Ground-state phase diagram of the lattice gas on the ruby lattice

The infinite ruby lattice has sites (−1,−1), (2,−1), (1,1), (3,1), (−1,2), (1,3), repeated with periods (5,0) and (0,5), with metric R² = x² + xy + y². Each site has an occupation n = 0 or 1, and H = Σ V nᵢnⱼ + Σ W nᵢnⱼnₖ − Σ μ nᵢ, counting each pair once, with couplings labelled by symmetry class. W acts on every image of the equilateral triangle (1,1), (3,1), (1,3) (1/3 per site).

class | R² | example | pairs per site
1 | 3 | (2,−1) to (1,1) | 1
2 | 4 | (1,1) to (3,1) | 1

Bound the ground-state energy per site, E₀, for all real V₁, V₂, W and μ.

With spatial averages θ = ⟨n⟩, P = ⟨nᵢnⱼ⟩ and T = ⟨nᵢnⱼnₖ⟩, the energy per site is E = −μθ + V₁P₁ + V₂P₂ + (1/3)WT. An inequality that holds in every state of a small cluster can be averaged over all the cluster's symmetry images. That makes it a linear constraint on these moments in any configuration, periodic or not. Below, a, b, c, … are the values on a cluster's sites, in order, and brackets give the classes of their pairs.

On the pair a (2,−1), b (1,1) [in class 1], L₁ = ⟨a(1−b)⟩ = θ − P₁ ≥ 0.
On the sites of L₁, L₂ = ⟨(1−a)(1−b)⟩ = 1 − 2θ + P₁ ≥ 0.
On the equilateral triangle a (1,1), b (3,1), c (1,3) [all pairs in class 2; abc in T], ⟨ab(1−c) + ac(1−b) + bc(1−a)⟩ = 3P₂ − 3T, so L₃ = P₂ − T ≥ 0.
On the sites of L₃, ⟨a(1−b)(1−c) + b(1−a)(1−c) + c(1−a)(1−b)⟩ = 3θ − 6P₂ + 3T, so L₄ = θ − 2P₂ + T ≥ 0.
On the sites of L₃, L₅ = ⟨(1−a)(1−b)(1−c)⟩ = 1 − 3θ + 3P₂ − T ≥ 0.
On a (1,−4), b (3,−4), c (−1,−3), d (4,−3), e (1,−2), f (−3,−1), g (−1,−1), k (2,−1), l (4,−1), m (−4,1), o (−2,1), p (1,1), r (3,1), s (−1,2), t (−4,3), u (1,3), v (−3,4), w (−1,4), add these lines, whose means follow the arrows:
  2(ac + bd + fm + lr + tv + uw) + eg + ek + go + kp + os + ps → 18P₁
  −2(ab + ae + be + cf + cg + dk + dl + fg + kl + mo + mt + ot + pr + pu + ru + sv + sw + vw) → −36P₂
  4(abe + cfg + dkl + mot + pru + svw) → 24T
Over 2¹⁸ states the least sum is −8, so L₆ = 4 + 9P₁ − 18P₂ + 12T ≥ 0.
On the sites of L₆, add:
  −2(a + b + c + d + e + f + g + k + l + m + o + p + r + s + t + u + v + w) → −36θ
  2(ac + bd + fm + lr + tv + uw) + eg + ek + go + kp + os + ps → 18P₁
  2(ab + ae + be + cf + cg + dk + dl + fg + kl + mo + mt + ot + pr + pu + ru + sv + sw + vw) → 36P₂
  −4(abe + cfg + dkl + mot + pru + svw) → −24T
Over 2¹⁸ states the least sum is −14, so L₇ = 7 − 18θ + 9P₁ + 18P₂ − 12T ≥ 0.

These, with the obvious P₁ ≥ 0 and T ≥ 0, enclose a polytope with 16 vertices. As E is linear, its least value at a vertex bounds E₀ from below.

vertex | k with Lₖ = 0 | θ | P₁ | P₂ | T | E
I | 1, 2, 3, 4, 5 | 1 | 1 | 1 | 1 | (3V₁ + 3V₂ + W − 3μ)/3
II | 2, 4, 5 | 2/3 | 1/3 | 1/3 | 0 | (V₁ + V₂ − 2μ)/3
III | 2, 3, 4 | 1/2 | 0 | 1/2 | 1/2 | (3V₂ + W − 3μ)/6
IV | 3, 5 | 1/3 | 0 | 0 | 0 | −μ/3
V | 1, 3, 4 | 0 | 0 | 0 | 0 | 0
VI | 2, 5 | 1/2 | 0 | 1/6 | 0 | (V₂ − 3μ)/6
VII | 1, 4, 5 | 2/3 | 2/3 | 1/3 | 0 | (2V₁ + V₂ − 2μ)/3
VIII | 2, 3, 5, 7 | 5/9 | 1/9 | 1/3 | 1/3 | (V₁ + 3V₂ + W − 5μ)/9
IX | 4, 6 | 4/9 | 0 | 2/9 | 0 | (2V₂ − 4μ)/9
X | 1, 3, 5 | 1/3 | 1/3 | 0 | 0 | (V₁ − μ)/3
XI | 2, 4, 6 | 5/9 | 1/9 | 5/18 | 0 | (2V₁ + 5V₂ − 10μ)/18
XII | 2, 5, 7 | 1/2 | 0 | 2/9 | 1/6 | (4V₂ + W − 9μ)/18
XIII | 2, 6 | 1/2 | 0 | 2/9 | 0 | (4V₂ − 9μ)/18
XIV | 3, 5, 7 | 4/9 | 0 | 1/6 | 1/6 | (3V₂ + W − 8μ)/18
XV | 2, 3, 7 | 1/2 | 0 | 1/3 | 1/3 | (6V₂ + 2W − 9μ)/18
XVI | 2, 4, 6 | 1/2 | 0 | 1/3 | 1/6 | (6V₂ + W − 9μ)/18

Periodic structures realize these:
I: the full lattice.
II: vacancies only where x + y ≡ 2, 3 mod 5 (6-site cell).
III: particles only where x ≡ 1, 3 mod 5 (6-site cell).
IV: particles only where x + y ≡ 2, 3 mod 5 (6-site cell).
V: the empty lattice.
VI: particles only where y ≡ 1, 4, 7, 8 mod 10 (12-site cell).
VII: vacancies only where x − y ≡ 0 mod 3 (18-site cell).
VIII: vacancies only where 3x + 5y ≡ 1, 3, 6, 9, 12, 14 mod 15 (18-site cell).
IX: particles only where 3x − 2y ≡ 1, 3, 6, 9, 12, 14 mod 15 (18-site cell).
X: particles only where x − y ≡ 0 mod 3 (18-site cell).
XI: vacancies only at (2,−6), (−1,−3), (4,−3), (1,−2), (−6,−1), (−2,1), (1,1), (3,1), (6,1), (−6,2), (1,3), (−6,4), (−3,4), (4,4), (−2,6), (1,6), with periods (10,−10), (5,10) (36-site cell).
XII: particles only where 10x + y ≡ 1, 2, 4, 7, 8, 11, 13, 14, 16, 17, 28, 29 mod 30 (36-site cell).
XIII: particles only where 10x + y ≡ 1, 2, 3, 4, 6, 7, 13, 16, 19, 22, 28, 29 mod 30 (36-site cell).
XIV: particles only where 11x + y ≡ 1, 2, 4, 7, 8, 17, 18, 21, 23, 24, 27, 28 mod 30 (36-site cell).

No structure was found for XV or XVI, so the bounds do not meet everywhere. At μ = 1, V₁ = 11, V₂ = −20, W = 39, for example, XVI and XIII give −5 ≤ E₀ ≤ −89/18, a gap of 0.67% of the range of the realized vertices' energies, −89/18 to 10/3. A structure found away from the vertices narrows this gap. A realized vertex is a ground state wherever no adjacent vertex (in brackets) is lower, for example:
XII: V₂ + W ≤ 0 (VI), 2V₁ + 2V₂ + W ≥ μ (VIII), μ ≥ V₂ (XIV), 2V₂ + W ≥ 0 (XV).
XIII: V₂ ≤ 0 (VI), μ ≥ 0 (IX), 2V₁ + V₂ ≥ μ (XI), 2V₂ + W ≥ 0 (XVI).
XIV: 2μ ≥ 3V₂ + W (IV), 2V₁ + 3V₂ + W ≥ 2μ (VIII), V₂ ≥ μ (XII), 3V₂ + W ≥ μ (XV).

The last table starts from the box in which each moment has its own range, and admits the Lₖ by cluster size. It counts the region's vertices and those that a structure realizes. The searches whose results were kept took 0.8 s.

inequalities | vertices | realized | relative volume
none | 16 | 2 | 148
up to 2 sites | 12 | 2 | 37.0
up to 3 sites | 10 | 8 | 1.0004
up to 18 sites | 16 | 14 | 1.0000